Freezing one spin at a time: a lower bound for a C₁₄H₁₄ dication with one hexagon in the Hubbard model

The neutral parent is C₁₄H₁₄, with the SMILES C=CC(=C)C=C1C=CC(=C)C(=C)C1=C. Its 14 carbons, numbered in that order, have one π orbital each, and the 14 bonds are 1–2–3–4, 5–6–7–8–9–10, 11–12, 13–14, 3–5, 6–13, 9–11 and 11–13. The Hamiltonian is H = −t Σ hᵢⱼ + U Σ nᵢ↑nᵢ↓, where hᵢⱼ = Σσ (c†ᵢσ cⱼσ + h.c.) hops along a bond. Here t = 1 and U = 4, so energies are in units of t.

We bound E₀, the lowest energy of this finite lattice model with 12 π electrons, from below using only 14×14 matrices.

Bounds are rounded outwards (lower ones down, upper ones up), unless marked “about”. Gaps and percentages come from the printed numbers.

The Hückel levels are ±2.349, ±1.916, ±1.464, ±1.324, ±0.761, ±0.491 and ±0.307, so 12 free electrons close a shell below a gap of 0.184. Minimizing the one-body part and the interaction separately gives about −16.61. From above, the best determinant found, with Sᶻ = 1, gives −8.119 and a matrix-product state of bond dimension 200 gives E₀ ≤ −9.902, a correlation energy of 1.783.

Every multiplet has a state with six electrons of each spin. Write H = H↑ + H↓, where H↑ has the up spins' one-body terms and half of the interaction. The down electrons don't move in H↑ (a Falicov–Kimball model), so its minimum is found by freezing them on six atoms, raising those by 2, and filling the lowest six levels. H↓ has the same minimum. There are 3,003 patterns, and all were bounded in interval arithmetic in 0.3 s. These are the lowest eight and the highest two. A bond is cut if just one of its ends holds a frozen electron.

frozen on | equivalent patterns | bonds cut | moving electrons there | energy ≥
{2, 4, 5, 8, 10, 14} | 1 | 9 | 0.72 | −5.6909
{1, 4, 6, 8, 10, 14} | 1 | 9 | 0.71 | −5.6650
{4, 5, 6, 8, 10, 14} | 1 | 8 | 0.75 | −5.6641
{1, 8, 10, 11, 12, 14} | 1 | 7 | 0.66 | −5.6573
{2, 4, 5, 7, 10, 12} | 1 | 9 | 0.71 | −5.6572
{1, 3, 4, 8, 10, 14} | 1 | 7 | 0.68 | −5.6511
{1, 4, 8, 10, 11, 14} | 1 | 9 | 0.71 | −5.6446
{4, 5, 8, 10, 11, 14} | 1 | 10 | 0.77 | −5.6400
{3, 6, 7, 9, 11, 13} | 1 | 9 | 1.16 | −4.3858
{2, 3, 6, 9, 11, 13} | 1 | 9 | 1.19 | −4.3222

With {2, 4, 5, 8, 10, 14} frozen, the filled levels are −2.121, −1.395, −1.034, −0.749, −0.259 and −0.132, and the next is 0.759. Before rounding, the filled levels add up to the table's first energy, so E₀ ≥ 2×(−5.6909) = −11.3818. That closes 78% of the distance from −16.61 to the upper bound and leaves 83% of the correlation energy.

Nothing yet makes the frozen and the moving electrons share one density, as the two spins do at Sᶻ = 0 in any multiplet. Adding Σ wᵢ(nᵢ↑ − nᵢ↓) to H↑ and subtracting it from H↓ leaves H unchanged, and keeps the halves mirror images. A moving electron now pays wᵢ and a frozen one −wᵢ. The table gives densities per spin and atom for the pattern above, each rounded on its own, and tuned values of w, with w₁ = 0.

atom | frozen | moving | trial state | w
1 | 0 | 0.87 | 0.47 | 0
2 | 1 | 0.18 | 0.47 | 0.08
3 | 0 | 0.75 | 0.40 | 0.12
4 | 1 | 0.09 | 0.40 | −0.08
5 | 1 | 0.13 | 0.37 | 0.01
6 | 0 | 0.48 | 0.41 | 0.11
7 | 0 | 0.62 | 0.41 | 0.06
8 | 1 | 0.16 | 0.40 | 0.06
9 | 0 | 0.70 | 0.41 | 0.12
10 | 1 | 0.09 | 0.43 | −0.07
11 | 0 | 0.48 | 0.46 | 0.1
12 | 0 | 0.74 | 0.46 | −0.06
13 | 0 | 0.64 | 0.44 | 0.11
14 | 1 | 0.08 | 0.45 | −0.04

lowest patterns now | bonds cut | filled levels' sum ≥ | Σw over the pattern | energy ≥
{1, 3, 4, 6, 8, 9} | 9 | −5.0033 | 0.33 | −5.3333
{2, 4, 5, 6, 8, 14} | 9 | −5.1929 | 0.14 | −5.3329
{1, 5, 7, 8, 10, 13} | 9 | −5.1621 | 0.17 | −5.3321
{1, 3, 4, 6, 8, 14} | 9 | −5.1601 | 0.17 | −5.3301
{1, 2, 4, 5, 7, 9} | 9 | −5.1400 | 0.19 | −5.3300
{1, 2, 4, 5, 9, 13} | 10 | −5.0888 | 0.24 | −5.3288

So E₀ ≥ 2×(−5.3333) = −10.6666, and the gap shrinks by 48%, to 43% of the correlation energy. For other U and electron numbers N the same steps give:

U | N | a lowest pattern at w = 0 | bonds cut | E₀ ≥ | with tuned w | E₀ ≤ (determinant)
−4 | 12 | {1, 3, 7, 9, 12, 13} | 13 | −32.757 | −32.574 | −30.106
0.5 | 12 | {4, 5, 6, 8, 10, 14} | 8 | −15.609 | −15.412 | −15.289
2 | 12 | {4, 5, 6, 8, 10, 14} | 8 | −13.289 | −12.798 | −11.584
8 | 12 | {1, 8, 10, 11, 12, 14} | 7 | −9.588 | −8.698 | −5.511
16 | 12 | {1, 2, 4, 8, 10, 14} | 6 | −8.360 | −7.650 | −4.484
4 | 10 | {1, 4, 10, 12, 14} | 5 | −13.168 | −11.826 | −9.304
4 | 14 | {2, 4, 5, 7, 9, 12, 13} | 14 | −9.127 | −9.127 | −6.444